Casimir bounds for Mn₁₆ as a truncated tetrahedron with capped hexagons

Sites 1, 2, 3, 4, 6, 7, 8, 9, 11, 12, 14, 16 are Mn³⁺ (s = 2); sites 5, 10, 13, 15 are Mn⁴⁺ (s = 3/2). H = Σ J Sᵢ·Sⱼ over 42 bonds (model values, cm⁻¹):
J = 30 on the path 12–13–…–16, 1–5, 1–13, 2–10, 2–13, 3–5, 3–10, 4–5, 4–10, 5–6, 5–7, 5–8, 6–13, 7–15, 8–15, 9–10, 9–15, 10–11, 10–12, 11–15, 13–16
J = −8 on 1–2, 1–3, 1–6, 2–3, 2–12, 3–4, 4–8, 4–9, 6–7, 6–14, 7–8, 7–14, 8–9, 9–11, 11–12, 11–16, 12–16, 14–16
Bound E₀, the lowest of its 6.2×10¹⁰ energies, by splitting H into solvable pieces.

Bounds, including those in the coupled state's steps, are rounded outwards (lower ones down, upper ones up). Gaps, the slack and its shares come from the printed numbers.

If H is a sum of pieces, E₀ is at least the sum of their lowest eigenvalues. S(A) sums the spins on the sites A, so S(A)² = Σ s(s+1) + 2Σ Sᵢ·Sⱼ. Two such spins of sizes a and b, coupled to c (written a ⊗ b → c), have S(A)·S(B) = [c(c+1) − a(a+1) − b(b+1)]/2. Images are under the 24 symmetries generated by (2 3)(4 12)(5 13)(7 14)(8 16)(9 11), (1 2)(5 10)(6 12)(7 11)(8 9)(14 16) and (1 4 7)(2 9 14)(3 8 6)(10 15 13)(11 16 12).

Minimizing each bond, E₀ ≥ −18×8×2×2 − 24×30×(3/2)×(2 + 1) = −3816. That would need S₅·S(1,3,4,6,7,8) = −6×4.5 = −27, below its minimum −19.5.

A star is a site with some of its neighbours. A linear program shares the couplings among stars:
  30 S₅·S(1,3,4,6,7,8) ≥ −30×(3/2)×(12 + 1) = −585 [4 images]
  −8 S₁·S₂ ≥ −8×2×2 = −32 [12 images]
  −8 S₁·S₆ ≥ −8×2×2 = −32; likewise S₂·S₁₂, S₃·S₄, S₇·S₈, S₉·S₁₁ and S₁₄·S₁₆
So E₀ ≥ −4×585 − 12×32 − 6×32 = −2916. Triangles such as S(1,2,3)² gain nothing. Bicliques such as S(1,2)·S(3,13) gain nothing.

Any state's mean energy bounds E₀ from above. A collinear state with 5, 10, 13, 15 down satisfies every bond and gives −24×90 − 18×32 = −2736. In a coupled state Sᵢ acts as gᵢS(A) (projection theorem), with g = 1 at first. Joining A to B adds the energy K times the product S(A)·S(B), where K = Σ J gᵢgⱼ over the bonds between them:
  Align S(1,2,6,12,14,16) to 12: g = 1/6, inner bonds −6×8×4 = −192.
  Align S(3,4,7,8) to 8: g = 1/4, inner bonds −3×8×4 = −96.
  Align S(9,11) to 4: g = 1/2, inner bonds −8×4 = −32.
  Align S(10,15) to 3: g = 1/2.
  S(1,2,6,12,14,16) with S₁₃, 12 ⊗ 3/2 → 21/2: product (120.75 − 156 − 3.75)/2 = −19.5, K = 6×30×(1/6) = 30, energy −585; g scales by (156 − 19.5)/120.75 = 26/23 and −3/23.
  S(1,2,6,12,13,14,16) with S(3,4,7,8), 21/2 ⊗ 8 → 37/2: product (360.75 − 120.75 − 72)/2 = 84, K = −4×8×(13/69)×(1/4) = −104/69, energy −2912/23; g scales by (120.75 + 84)/360.75 = 21/37 and 16/37.
  S(1,2,3,4,6,7,8,12,13,14,16) with S₅, 37/2 ⊗ 3/2 → 17: product (306 − 360.75 − 3.75)/2 = −29.25, K = 2×30×(91/851) + 4×30×(4/37) = 16500/851, energy < −567.126; g scales by (360.75 − 29.25)/306 = 13/12 and −1/12.
  S(1…8,12,13,14,16) with S(9,11), 17 ⊗ 4 → 21: product (462 − 306 − 20)/2 = 68, K = −2×8×(13/111)×(1/2) − 2×8×(1183/10212)×(1/2) = −1586/851, energy < −126.730; g scales by (306 + 68)/462 = 17/21 and 4/21.
  S(1…9,11,12,13,14,16) with S(10,15), 21 ⊗ 3 → 18: product (342 − 462 − 12)/2 = −66, K = 4×30×(2873/30636)×(1/2) + 4×30×(221/2331)×(1/2) + 4×30×(2/21)×(1/2) > 17.02954, energy < −1123.949.
So E₀ ≤ −192 − 96 − 32 − 585 − 2912/23 − 567.126 − 126.730 − 1123.949 < −2849.4, with S = 18.

method | certified E₀ | relative gap to −2897.90
42 bonds | ≥ −3816.0 | 32%
+ 540 stars | ≥ −2916.0 | 0.62%
+ 28 triangles | ≥ −2916.0 | 0.62%
+ 42 bicliques | ≥ −2916.0 | 0.62%
+ mixtures of S(A)², S(B)², S(A)·S(B) on pairs, ≤ 6 connected sites, stars or bicliques (0.1 s) | ≥ −2916.0 | 0.62%
SDP, ⟨O†O⟩ ≥ 0 for O linear in the spins (9 moments, <0.1 s) | ≥ −4279.3 | 48%
SDP, O quadratic (357 moments, 0.6 s) | ≥ −2898.77 | 0.030%
collinear | ≤ −2736.0 | 5.6%
coupled | ≤ −2849.4 | 1.7%
matrix-product state (80 multiplets kept, S = 18, 5 s) | ≤ −2897.90 | 0

Uncertified ⟨Sᵢ·Sⱼ⟩, averaged over images, in the matrix-product state (coupled state in brackets): 3.95 (3.97) on 1–2, −3.23 (−3.16) on 1–5, 4.00 (4.00) on 1–6. The last split's slack, −2897.9 + 2916 = 18.1, divides among its pieces by how far their means in that state (from unrounded correlations) exceed their minima:
piece | mean | minimum | share with images
30 S₅·S(1,3,4,6,7,8) | −581.66 | −585 | 74%
−8 S₁·S₂ | −31.61 | −32 | 26%
−8 S₁·S₆ | −31.998 | −32 | <0.5%